One proton and two neutrons in the 0f7/2 shell with a delta force: bounds on the lowest I = 7/2, T = 1/2 level

One proton and two neutrons occupy one j = 7/2 orbit, a finite basis of 16 states, as in the simplest model of ⁴³Sc on a ⁴⁰Ca core. In MeV,
H = −2 n₀ − 2.1 n₁ − 0.48 n₂ − 0.99 n₃ − 0.23 n₄ − 0.94 n₅ − 0.12 n₆ − 1.63 n₇,
where n_J counts the pairs of angular momentum J = 0, …, 7 (isospin 1 for even J, 0 for odd). The pair energies are those of an attractive contact force whose spin-triplet strength is 2 times its singlet strength, scaled and rounded. Bound E, the lowest of the three levels with total spin I = 7/2 and isospin T = 1/2.

Bounds are rounded outwards (lower ones down, upper ones up), and the certificate's collected terms down. Gaps and percentages come from the printed numbers.

⟨H⟩ depends only on the mean n_J ≥ 0, so minimizing it under any conditions that every state obeys bounds E from below. There are 3·2/2 = 3 pairs, so E ≥ 3·(−2.1) = −6.3. Written as a sum over pairs, T² fixes Y = n₀ + n₂ + n₄ + n₆ at T(T + 1)/2 + 3·3·1/8 = 3/2. Likewise I² fixes X = 2 n₁ + 6 n₂ + 12 n₃ + 20 n₄ + 30 n₅ + 42 n₆ + 56 n₇ at I(I + 1) + 3·1·j(j + 1) = 63/4 + 189/4 = 63. These sum rules give −5.63, at n₀ = 3/2, n₁ = 7/18 and n₇ = 10/9.

The square of the rank-k multipole operator (k = 2, …, 7) can't be negative. Recoupled into pairs, it is G_k = 3 + 2 Σ R_k(J) n_J ≥ 0, with R_k(J) = −8(−1)^J{7/2 7/2 J; 7/2 7/2 k} (a 6j symbol). The isovector one (k ≥ 1) is G′_k = 9 + 2 (Σ_(J even) − 3 Σ_(J odd)) R_k(J) n_J ≥ 0. The SO(5) quasi-spin Casimir gives n₀ = [(3 − v)(19 − v)/4 + t(t + 1) − 3/4]/8 at seniority v and reduced isospin t. State counting allows (v, t) = (1, 1/2) and (3, 1/2), with n₀ = 9/8 and 0, so n₀ ≤ 9/8.

Of these 14 inequalities the minimum violates three. Each step imposes the violated one that raises the bound most.
1. Imposing n₀ ≤ 9/8 gives E ≥ −5.08, at n₀ = 9/8, n₁ = 31/72, n₂ = 3/8 and n₇ = 77/72. In its place, G₃ (which was −0.010) would give −5.63 and G₅ (which was −0.00078) would give −5.63.
Now all 14 hold. For a certificate, subtract the conditions with rounded multipliers, collect terms, and give all 3 pairs the lowest coefficient:
H ≥ H − 1.468 (9/8 − n₀) − 1.585 (Y − 3/2) − 0.008704 (X − 63)
≥ 1.274 − 2.117 n₀ − 2.118 n₁ − 2.118 n₂ − 1.095 n₃ − 1.990 n₄ − 1.202 n₅ − 2.071 n₆ − 2.118 n₇
≥ 1.274 − 3·2.118 ≥ −5.08.
Leaving out one group at a time, the linear program falls to −5.63 without seniority, and can spare the G′_k, the even-rank G_k or the odd-rank G_k.

Trial states in this sector bound E from above. The one of seniority 1, with n_J ≈ 1.13, 0.13, 0.07, 0.29, 0.13, 0.46, 0.18, 0.63, gives E ≤ −4.33. One of greatest G₂, with n_J ≈ 0.75, 0.42, 0.71, 0.08, 0.04, 0.01, 0.0007, 1.00, gives E ≤ −4.43. The best I = 7/2, T = 1/2 vector in 16 determinants (8 ms), with n_J ≈ 0.99, 0.33, 0.37, 0.12, 0.12, 0.16, 0.02, 0.90, gives E ≤ −4.59. The best vector's excess of 0.49 MeV over −5.08 comes from the certificate's terms (multiplier times value in the unrounded state), led by 1.468·0.139 for (9/8 − n₀) (42%), 0.916·0.157 for n₅ (29%), 1.023·0.115 for n₃ (24%) and 0.128·0.124 for n₄ (3%). The other 2% is rounding and smaller terms.

For O of the form a†a†a† (T1) or a†a†a (T2), the three-body terms of O†O + OO† ≥ 0 cancel, which leaves 37 matrix conditions on the n_J, of size ≤ 8. Step 1 satisfies them all, so they gain nothing.
conditions | E ≥ | gap | time
sum rules | −5.63 | 48% | <1 ms
linear program | −5.08 | 23% | 2 ms
+ T1 | −5.08 | 23% | 30 ms
+ T2 | −5.08 | 23% | 60 ms
Gaps to the upper bound are shares of the 2.16 MeV of binding below −2.43, the mean energy of all T = 1/2 states. So −5.08 ≤ E ≤ −4.59 MeV.

Adding ⟨H⟩ ≤ −4.59 and extremizing each n_J encloses its mean in the true lowest state.
J | linear program | + T1, T2
0 | 0.79 to 1.13 | 0.79 to 1.13
1 | 0.04 to 0.89 | 0.04 to 0.73
2 | 0.00 to 0.71 | 0.00 to 0.71
3 | 0.00 to 0.48 | 0.00 to 0.48
4 | 0.00 to 0.66 | 0.00 to 0.59
5 | 0.00 to 0.54 | 0.00 to 0.54
6 | 0.00 to 0.61 | 0.00 to 0.45
7 | 0.55 to 1.07 | 0.61 to 1.07
An average state of this isospin has n₀ = 3/56, so the lowest one has at least 14.7 times as many J = 0 pairs.